Bounds on the magnetization curve of the spin-1/2 Heisenberg antiferromagnet on a modulated square lattice, J = (1/2, 1/3, 1)

Spins 1/2 sit on an infinite square lattice with a periodic pattern of couplings. Its 2D cell has eight sites (A1 to A8), and A6(0,−1) is A6 shifted by (0,−1) cells. Each cell's 16 bonds form three symmetry classes:
class 1, J₁ = 1/2: A1–A2, A3–A4, A5–A7, A6–A8 (making dimers)
class 2, J₂ = 1/3: A1–A6(0,−1), A1–A7, A2–A5(−1,0), A2–A8, A3–A6, A3–A7(0,1), A4–A5, A4–A8(1,0) (making squares)
class 3, J₃ = 1: A1–A4, A2–A3, A5–A6(1,−1), A7–A8(1,−1) (making dimers)
H = Σ J Sᵢ·Sⱼ − h Σ Sᶻᵢ counts each bond once, with ħ = 1. Bound the ground-state energy per site e at every h ≥ 0, and the field h* at which all spins become polarized.

Decimal bounds and ranges are rounded outwards (lower ends down, upper ends up). Gaps come from the rounded bounds.

Let c₁, c₂, c₃ be the mean of ⟨S·S⟩ over each class, and m that of ⟨Sᶻ⟩. Then e = (1/4)c₁ + (1/3)c₂ + (1/2)c₃ − hm. A piece with total spin T has Tᶻ ≤ T, so any rising line under its levels, plotted against T, is an operator inequality in Tᶻ. Averaged over the piece's symmetry copies, it holds for these means in any state. S₁, S₂, … are a piece's spins as listed, and a sum of spins shares its letter with its quantum number.

The bond A1–A2 has levels −3/4, 1/4 at T = 0, 1, so c₁ ≥ max[−3/4, 2m − 3/4].
The bond A1–A6(0,−1) likewise gives c₂ ≥ max[−3/4, 2m − 3/4].
The bond A1–A4 likewise gives c₃ ≥ max[−3/4, 2m − 3/4].
(a) On the four-arm star {A1, A2, A4, A7, A6(0,−1)}, K = S₂+S₃+S₄+S₅ and T = S₁+K give S₁·K = (1/2)T(T+1) − (1/2)K(K+1) − 3/8. Its lowest level for each T is −1, −3/2, 1 at T = 1/2, 3/2, 5/2, and Tᶻ averages to 5m. So
  c₁ + 2c₂ + c₃ ≥ max[−3/2, (25/2)m − 21/4].
(b) On the square {A1, A3, A2, A4} (opposite corners first), K = S₁+S₂, L = S₃+S₄ and T = K+L give K·L = (1/2)T(T+1) − (1/2)L(L+1) − (1/2)K(K+1). Its lowest level for each T is −2, −1, 1 at T = 0, 1, 2, and Tᶻ averages to 4m. So
  2c₁ + 2c₃ ≥ max[−2, 4m − 2, 8m − 3].

Minimizing e under these, with c₁ ≤ 1/4, c₂ ≤ 1/4, c₃ ≤ 1/4 and |m| ≤ 1/2, gives a broken line:
h | optimal c₁, c₂, c₃ | optimal m | e ≥
0 to 2/3 | −1/4, −1/4, −3/4 | 0 | −25/48
2/3 to 5/3 | −1/4, −5/12, −5/12 | 1/6 | −59/144 − (1/6)h
5/3 to 13/6 | −1/4, −1/4, −1/4 | 1/4 | −13/48 − (1/4)h
above 13/6 | 1/4, 1/4, 1/4 | 1/2 | 13/48 − (1/2)h
As e is concave in h, and its slope is at least −1/2, only the corners need proof, each by a positive combination of the inequalities:
  h = 0: e = (1/4)c₃ + (1/6)(c₁ + 2c₂ + c₃) + (1/12)(c₁ + c₃) ≥ −3/16 − 1/4 − 1/12 = −25/48
  h = 2/3: e = (1/4)(c₃ − 2m) + (1/6)(c₁ + 2c₂ + c₃) + (1/12)(c₁ + c₃ − 2m) ≥ −3/16 − 1/4 − 1/12 = −25/48
  h = 5/3: e = (1/3)(c₂ − 2m) + (1/4)(c₃ − 2m) + (1/4)(c₁ + c₃ − 2m) ≥ −1/4 − 3/16 − 1/4 = −11/16
  h = 13/6: e = (1/4)(c₁ − 2m) + (1/3)(c₂ − 2m) + (1/2)(c₃ − 2m) ≥ −3/16 − 1/4 − 3/8 = −13/16

Trial states give upper bounds. In the cone state the spins have azimuth 0° at A1, 180° at A2, 0° at A3, 180° at A4, 0° at A5, 180° at A6, 180° at A7, 0° at A8 in every cell, and one polar angle θ. So e ≤ −(13/48) sin²θ + (13/48) cos²θ − (1/2)h cos θ, which is least at cos θ = (6/13)h, up to 1.
State 1 has each class-3 bond at its lowest level with T = Tᶻ = 0: c₁ = 0, c₂ = 0, c₃ = −3/4 and m = 0, so e ≤ −3/8.
State 2 has all spins up: c₁ = 1/4, c₂ = 1/4, c₃ = 1/4 and m = 1/2, so e ≤ 13/48 − (1/2)h.

The pieces are added one at a time below. Gaps are relative to 0.375, the size of the trial energy at h = 0. The last column is what the inequalities allow once e is at most the trial energy, before that is rounded.
h | e ≥ from bonds | with (a) | with (b) | e ≤ | gap | m over its saturated value
0 | −0.813 | −0.563 | −0.521 | −0.375 (state 1) | 39% | ≤ 0.38
0.5 | −0.813 | −0.563 | −0.521 | −0.375 (state 1) | 39% | ≤ 0.53
1 | −0.813 | −0.594 | −0.577 | −0.386 (cone) | 51% | ≤ 0.74
1.5 | −0.813 | −0.688 | −0.660 | −0.530 (cone) | 35% | 0.02 to 0.85
2 | −0.813 | −0.782 | −0.771 | −0.732 (cone) | 10% | 0.31 to 0.97

Above h = 13/6 the lower bound equals the polarized state's energy, so h* ≤ 13/6 < 2.167. The cone is lower than that state up to h = 13/6. So h* = 13/6 exactly.